The four lowest ³D levels of Ar¹⁴⁺, by Lehmann's method

Ar¹⁴⁺ has four electrons around a clamped point nucleus of charge Z = 18. In the continuum, H = Σᵢ(pᵢ²/2 − 18/rᵢ) + Σᵢ<ⱼ 1/rᵢⱼ hartree. The sector ³D has spin 1, L = 2 and even parity, with multiplets at E₁ ≤ E₂ ≤ …. Enclose E₁, E₂, E₃ and E₄.

Bounds and ranges are rounded outwards (lower ends down, upper ends up), with c and η rounded up. Gaps and the last table's ranges come from the printed numbers.

For a large nuclear charge Z, first-order perturbation theory gives:
order as Z → ∞ | configuration | energy | at Z = 18
1 | 98.2% 1s²2s3d and 1.8% 1s²2p3p | −(85/72)Z² + 1.3399Z | −358.38
2 | 98.2% 1s²2p3p and 1.8% 1s²2s3d | −(85/72)Z² + 1.3922Z | −357.44
3 | 99.7% 1s²2s4d, 0.3% 1s²2p4p and traces of others | −(37/32)Z² + 1.2043Z | −352.95
4 | 99.7% 1s²2p4p, 0.3% 1s²2s4d and traces of others | −(37/32)Z² + 1.2675Z | −351.81
5 | almost pure 1s²2p4f | −(37/32)Z² + 1.2820Z | −351.55
In a separate CI at Z = 18, the l occupations of E₄ and E₅ don't match the leading configuration in that place.

Lehmann's method needs a proved count of the ³D levels below some ρ. Bazley's inequality 1/r₁₂ ≥ P(P r₁₂ P)⁻¹P gives solvable Hamiltonians below H, where P projects on pairs from a set of hydrogenic and compact Slater-type orbitals. All omitted orbitals of each l are lowered to the first of them (marked ≥) and feel no repulsion, so the lowest state that uses one is infinitely degenerate, and caps every bound.
orbitals | states | cap (core + omitted orbitals) | E₁ ≥ | E₂ ≥ | E₃ ≥ | E₄ ≥ | E₅ ≥
no repulsion | – | – | −382.5 | −382.5 | −374.625 | −374.625 | −374.625
1s–2s, 2p–4p, 3d–4d, 4f | 1080 | ²S + ≥5d at −356.611 | −363.113 | −362.306 | −357.490 | −356.611 | −356.611
1s–2s, 2p–4p, 3d–4d, 4f + 2 compact | 2127 | ²S + ≥5d at −354.353 | −360.858 | −360.124 | −355.234 | −354.353 | −354.353
1s–2s, 2p–4p, 3d–4d, 4f + 5 compact | 6174 | ²S + ≥5d at −353.713 | −360.208 | −359.359 | −354.592 | −353.713 | −353.713
1s–2s, 2p–4p, 3d–5d, 4f + 5 compact | 9468 | ²P° + ≥5p at −352.529 | −360.173 | −359.352 | −354.525 | −353.565 | −353.190
1s–2s, 2p–4p, 3d–5d, 4f + 9 compact | 27804 | ²P° + ≥5p at −352.247 | −359.876 | −358.982 | −354.241 | −353.249 | −352.907
1s–2s, 2p–4p, 3d–5d, 4f + 14 compact | 70047 | ²P° + ≥5p at −352.118 | −359.656 | −358.787 | −354.037 | −353.087 | −352.778

From above, 550 Gaussians exp(−Σ aᵢⱼ rᵢ·rⱼ) times (uₓ + iu_y)(vₓ + iv_y), with u and v linear in the rᵢ, projected on ³D, give E₁ ≤ −359.2167, E₂ ≤ −358.3409, E₃ ≤ −353.610 and E₄ ≤ −352.571. E₁ and E₂ are at least 0.42 apart; E₂ and E₃ are at least 4.3 apart; E₃ and E₄ are at least 0.52 apart; E₄ and E₅ aren't yet separated. So exactly three levels lie below ρ = −353.087, and this method can't improve E₄ from below.

If (H − x)(H − ρ)/(H + c) is negative on a j-dimensional trial space, with H + c > 0, at least j levels lie between x and ρ. For normalized Ritz vectors ψᵢ with values Uᵢ, the inverse is needed only on Rᵢ = (H − Uᵢ)ψᵢ, and only from above (Goerisch). Split H into kinetic and potential energy, T + V. In this sector H ≥ −359.656, so a dilation gives 0.88T + V ≥ −359.656/0.88. Hence H + c ≥ 0.12(T + 40) for c = 413.5 ≥ 0.12 × 40 + 359.656/0.88. Heat kernels then give a matrix η ≥ ⟨Rᵢ,(T + 40)⁻¹Rⱼ⟩. As (ρ + c)/0.12 ≤ 504, level i loses about 504ηᵢᵢ/(ρ − Uᵢ) while that is well below the spacings. Otherwise a higher vector's loss can drag down the levels beneath it. The proved bounds solve the whole 3×3 problem, in ball arithmetic.
30 Gaussians (5.8 s): U = −358.829, −357.341, −352.975. The last isn't below ρ, so this count gives no lower bound.
90 Gaussians (31 s):
  U₁ = −359.164, ‖R₁‖² = 8090, η₁₁ = 0.0392, proved E₁ ≥ −380.5
  U₂ = −358.258, ‖R₂‖² = 8210, η₂₂ = 0.0724, proved E₂ ≥ −364.53
  U₃ = −353.545, ‖R₃‖² = 8360, η₃₃ = 0.0444, proved E₃ ≥ −362.08
250 Gaussians (230 s):
  U₁ = −359.212, ‖R₁‖² = 2880, η₁₁ = 0.00495, proved E₁ ≥ −359.793
  U₂ = −358.335, ‖R₂‖² = 3200, η₂₂ = 0.00576, proved E₂ ≥ −358.936
  U₃ = −353.604, ‖R₃‖² = 2750, η₃₃ = 0.00618, proved E₃ ≥ −358.83
550 Gaussians (1400 s):
  U₁ = −359.2167, ‖R₁‖² = 1280, loss ≈ 504 × 6.25×10⁻⁴/6.13 = 0.051, proved E₁ ≥ −359.2687
  U₂ = −358.3409, ‖R₂‖² = 1140, loss ≈ 504 × 6.88×10⁻⁴/5.25 = 0.066, proved E₂ ≥ −358.4068
  U₃ = −353.610, ‖R₃‖² = 1260, loss ≈ 504 × 8.46×10⁻⁴/0.523 = 0.82, proved E₃ ≥ −354.412

Lower bounds with 550 Gaussians, and gaps relative to binding energies of about 12.7, 11.8 and 7.11:
method | E₁ | E₂ | E₃
comparison Hamiltonian | −359.656 (3.5%) | −358.787 (3.8%) | −354.037 (6.0%)
Lehmann without the weight 1/(H + c) | −2767 (19000%) | −577 (1900%) | −567 (3000%)
one vector, ρ = the next comparison level | −359.833 (4.9%) | −358.4201 (0.67%) | −354.413 (11%)
one vector, ρ = the bound just proved for the level above | −359.564 (2.7%) | −358.4270 (0.73%) | −354.413 (11%)
all three vectors together | −359.2687 (0.41%) | −358.4068 (0.56%) | −354.412 (11%)
For E₁, moving ρ from −358.787 to −353.087 by including the higher vectors narrows the gap by a factor of 12.

The ³D continuum starts at the lowest ²S level of Ar¹⁵⁺, which a separate calculation puts in [−346.500, −346.498]. The best enclosures follow, with each binding energy also written as 112.5/ν². The last two columns are the trial states', and uncertified.
i | Eᵢ | Eᵢ − E₁ | binding | ν | ⟨Σrᵢ⟩ | repulsion
1 | [−359.2687, −359.2167] | 0 | [12.716, 12.771] | [2.9679, 2.9745] | 1.22 | 22.44
2 | [−358.4068, −358.3409] | [0.80, 0.93] | [11.840, 11.909] | [3.0735, 3.0825] | 1.28 | 23.25
3 | [−354.037, −353.610] | [5.17, 5.66] | [7.11, 7.54] | [3.86, 3.98] | 1.91 | 20.35
4 | [−353.087, −352.571] | [6.12, 6.70] | [6.07, 6.59] | [4.13, 4.31] | 1.97 | 21.29